Two qubits with XX coupling, and one mode with tilted coupling

With Pauli matrices X, Y, Z and an untruncated oscillator a, in units of a's quantum,
H = 0.5(Z₁ + Z₂) + X₁X₂ + a†a + (0.5X₂ + 0.25Z₂)(a + a†).
Bound the ground energy E from below, by sums of squares and by constraints on the ground state's moments.

Bounds are rounded outwards (lower ones down, upper ones up). Gaps and percentages come from the printed numbers, unless stated otherwise.

H is real. A Ritz state with up to 8 quanta gives E ≤ −1.63996720, which is S ≈ 0.226 below the uncoupled level at −1.414. Dropping the square A†A with A = 0.5X₂ + 0.25Z₂ + a leaves −0.3125 + 0.5(Z₁ + Z₂) + X₁X₂, so E ≥ −1.7268, a gap of 0.38 S.

Any other squares A†A may be dropped too, if what remains acts on the qubits alone. Letting A combine a, a† and qubit operators of the same symmetry gives −1.6498, closing 89% of that gap. Further terms in A, the best pair first, with the runners-up in brackets:
X₂a and X₂a†: −1.6436, 96% closed (in their place, the pair with Y₁Y₂a would reach about −1.6444 and that with Z₁Z₂a −1.6448).
Y₁Y₂a and Y₁Y₂a†: −1.64072, 99% closed (in their place, the pair with iY₁Z₂a would reach about −1.64072 and that with iZ₁Y₂a −1.64097).

Allowing every A that is linear in the oscillator is the same as minimizing ⟨H⟩ over moments of degree 2 with all ⟨A†A⟩ ≥ 0, and gives −1.64021. An eigenstate also has ⟨[H, O]⟩ = 0, which that optimum violates. Of the most violated cases, these four gain most, with shares from unrounded bounds:
[H, iY₁a†a] = 0.5i(Y₁X₂a − Y₁X₂a†) + 0.25i(Y₁Z₂a − Y₁Z₂a†) + X₁a†a − 2Z₁X₂a†a has the mean −0.026. Imposed alone, it closes 61% of what is left.
[H, Z₁a] = −0.5Z₁X₂ − 0.25Z₁Z₂ − Z₁a − 2iY₁X₂a has the mean 0.020. Imposed alone, it closes 58% of what is left.
[H, Z₁X₂a] = −0.5Z₁ + 0.25iZ₁Y₂ − 2iY₁a − Z₁X₂a + iZ₁Y₂a + 0.5i(Z₁Y₂a² + Z₁Y₂a†a) has the mean −0.016. Imposed alone, it closes 40% of what is left.
[H, iY₁a] = −0.5iY₁X₂ − 0.25iY₁Z₂ + X₁a − iY₁a − 2Z₁X₂a has the mean −0.020. Imposed alone, it closes 39% of what is left.
A ground state has ⟨O†[H, O]⟩ ≥ 0 as well, since O cannot lower its energy. One case limits the fourth moment:
O = a²: ⟨X₂a†²a + 0.5Z₂a†²a + 2a†²a²⟩ ≤ 0.

In the table O runs over the products whose commutator fits the degree, and ⟨Oᵢ†[H, Oⱼ]⟩ is a positive matrix.
constraints | moments | lower bound | gap/S | time
degree 2: squares | 51 | −1.64021 | 0.0011 | 20 ms
and [H, O] | 51 | −1.6399707 | 1.5e-5 | 20 ms
and O†[H, O] | 51 | −1.63996746 | 1.2e-6 | 70 ms
degree 4: squares alone | 125 | −1.64021 | 0.0011 | 60 ms
and O†[H, O] for O = a² | 125 | −1.6399687 | 6.6e-6 | 50 ms
and [H, O] | 125 | −1.63996723 | 1.3e-7 | 60 ms
and O†[H, O] | 125 | −1.63996723* | 1.3e-7 | 0.2 s
*Proved, but the solver was too inaccurate to tell whether these constraints give more.
Squares of degree 4 alone gain nothing, as their quartic terms cannot cancel. The solver's residuals are bounded with the ground state's ‖aᵏψ‖ ≤ 0.75ᵏ, which follows from taking those powers for O. Maximizing ⟨H⟩ under the last row's constraints gives E ≤ −1.6399671 with no trial state.

With ⟨H⟩ held below the Ritz bound, the sixth row encloses these moments of the equal mixture of ground states:
moment | first row's optimum (uncertified) | proved
⟨Z₁⟩ | −0.652 | [−0.6510, −0.6509]
⟨Z₂⟩ | −0.603 | [−0.6035, −0.6034]
⟨X₁X₂⟩ | −0.728 | [−0.7279, −0.7278]
⟨X₂a⟩ | −0.395 | [−0.3927, −0.3926]
⟨Z₂a⟩ | −0.216 | [−0.2168, −0.2167]
⟨a²⟩ | 0.252 | [0.2505, 0.2506]
⟨a†a⟩ | 0.218 | [0.2161, 0.2162]